A wire network of nine cells at flux 1/2 per square

· 1 2 ·
3 4 5 ·
6 7 8 9

Equal digits mark the unit squares of one cell, and thin wires follow the cells' outlines. With f = 1/2 flux quanta per square, bound the lowest eigenvalue λ of (−i d/ds − a)², where a is the vector potential along a wire and junctions are Kirchhoff. In a superconductor, λ sets the Little–Parks shift of Tc.

Bounds are rounded outwards (lower ones down, upper ones up). Percentages come from the printed bounds.

From the picture's lower left corner, the junctions are at A(2, 3), B(1, 2), C(2, 2), D(3, 2), E(0, 1), F(1, 1), G(2, 1), H(3, 1), I(1, 0), J(2, 0), K(3, 0). A ring of length P whose flux is δ from an integer costs at least (2πδ/P)². Share out each wire's kinetic energy among rings:

cells enclosed | wires | P | flux | level | share | share×level ≥
1 | AB AC BC | 4 | 1/2 | π²/16 | 1/2 | 0.308
2 | AC AD CD | 4 | 1/2 | π²/16 | 1/2 | 0.308
3 | BE BF EF | 4 | 1/2 | π²/16 | 1/2 | 0.308
4 | BC BF CG FG | 4 | 1/2 | π²/16 | 1/2 | 0.308
5 | CD CG DH GH | 4 | 1/2 | π²/16 | 1/2 | 0.308
6 | EF EI FI | 4 | 1/2 | π²/16 | 1/2 | 0.308
7 | FG FI GJ IJ | 4 | 1/2 | π²/16 | 1/2 | 0.308
8 | GH GJ HK JK | 4 | 1/2 | π²/16 | 1/2 | 0.308
9 | HK HK′ | 4 | 1/2 | π²/16 | 1/2 | 0.308
1, 2, 3, 4, 5, 6, 7, 8, 9 | AB AD BE DH EI HK′ IJ JK | 14 | 9/2 | π²/196 | 1/2 | 0.025

No wire's shares may exceed 1 in all, and each wire collects share×level from every ring through it. The phase θ is for later.

wire | cells beside it | ℓ | θ = 2πf∫x dy | share used | cost per probability
AB | 1 | 2 | −π | 1 | 0.308 + 0.025 = 0.333
AC | 1, 2 | 1 | −2π | 1 | 0.308 + 0.308 = 0.616
AD | 2 | 2 | −3π | 1 | 0.308 + 0.025 = 0.333
BC | 1, 4 | 1 | 0 | 1 | 0.308 + 0.308 = 0.616
BE | 3 | 2 | 0 | 1 | 0.308 + 0.025 = 0.333
BF | 3, 4 | 1 | −π | 1 | 0.308 + 0.308 = 0.616
CD | 2, 5 | 1 | 0 | 1 | 0.308 + 0.308 = 0.616
CG | 4, 5 | 1 | −2π | 1 | 0.308 + 0.308 = 0.616
DH | 5 | 1 | −3π | 1 | 0.308 + 0.025 = 0.333
EF | 3, 6 | 1 | 0 | 1 | 0.308 + 0.308 = 0.616
EI | 6 | 2 | 0 | 1 | 0.308 + 0.025 = 0.333
FG | 4, 7 | 1 | 0 | 1 | 0.308 + 0.308 = 0.616
FI | 6, 7 | 1 | −π | 1 | 0.308 + 0.308 = 0.616
GH | 5, 8 | 1 | 0 | 1 | 0.308 + 0.308 = 0.616
GJ | 7, 8 | 1 | −2π | 1 | 0.308 + 0.308 = 0.616
HK | 8, 9 | 1 | −3π | 1 | 0.308 + 0.308 = 0.616
HK′ | 9 | 3 | −4π | 1 | 0.308 + 0.025 = 0.333
IJ | 7 | 1 | 0 | 1 | 0.308 + 0.025 = 0.333
JK | 8 | 1 | 0 | 1 | 0.308 + 0.025 = 0.333

The cheapest wire bounds the whole, so λ ≥ 0.333, set by AB, AD, BE, DH, EI, HK′, IJ and JK. From above, London's trial state has constant modulus. If its phase winds (0, 1, 0, 1, 0, 1, 0, 1, 0) times around the cells, its loop currents 2πj obey Kirchhoff's equations, with lengths as resistances and winding − flux as the source:

4j₁ − j₂ − j₄ = −1/2
−j₁ + 4j₂ − j₅ = 1 − 1/2
4j₃ − j₄ − j₆ = −1/2
−j₁ − j₃ + 4j₄ − j₅ − j₇ = 1 − 1/2
−j₂ − j₄ + 4j₅ − j₈ = −1/2
−j₃ + 4j₆ − j₇ = 1 − 1/2
−j₄ − j₆ + 4j₇ − j₈ = −1/2
−j₅ − j₇ + 4j₈ − j₉ = 1 − 1/2
−j₈ + 4j₉ = −1/2

Thus j = (−95, 80, −95, 36, −81, 80, −81, 56, −110)/992, and Σj×(right side) = 357/992. Times 4π², over the total length 25, this gives λ ≤ 0.5683. The windings (0, 1, 0, 1, 0, 1, 0, 1, 1) give the next-lowest value, 0.6448.

Solving on each wire gives an exact count. The levels below k² number Σ⌊kℓ/π⌋ plus the negative pivots of the Hermitian matrix with diagonal Σ cot kℓ and off-diagonals −Σexp(iθ)/sin kℓ.

Here every kℓ is below π, so only the pivots count.

k | pivots, A to K | count
0.6826 | 1.65, 2.24, 3.23, 1.67, 1.08, 3.10, 3.39, 1.04, 1.20, 1.38, 0.0014 | 0
0.6827 | 1.65, 2.24, 3.23, 1.67, 1.08, 3.10, 3.39, 1.04, 1.19, 1.38, −0.0029 | 1

The count gives 0.46594 ≤ λ ≤ 0.46608. The rings reach 71% of that upper bound, and London's exceeds it by 22%.

The three methods at this and other fields:

flux f | rings' bound, best shares | λ | London's bound | windings
1/12 | 0.0421 | 0.0703 to 0.0704 | 0.0717 | (0, 0, 0, 0, 0, 0, 0, 0, 0)
1/6 | 0.111 | 0.218 to 0.219 | 0.287 | (0, 0, 0, 0, 0, 0, 0, 0, 0)
1/4 | 0.190 | 0.345 to 0.346 | 0.423 | (0, 0, 0, 1, 0, 0, 0, 0, 0)
1/3 | 0.140 | 0.426 to 0.427 | 0.540 | (0, 0, 0, 1, 0, 0, 0, 1, 0)
5/12 | 0.220 | 0.477 to 0.478 | 0.585 | (0, 1, 0, 1, 0, 1, 0, 1, 0)
1/2 | 0.333 | 0.46594 to 0.46608 | 0.569 | (0, 1, 0, 1, 0, 1, 0, 1, 0)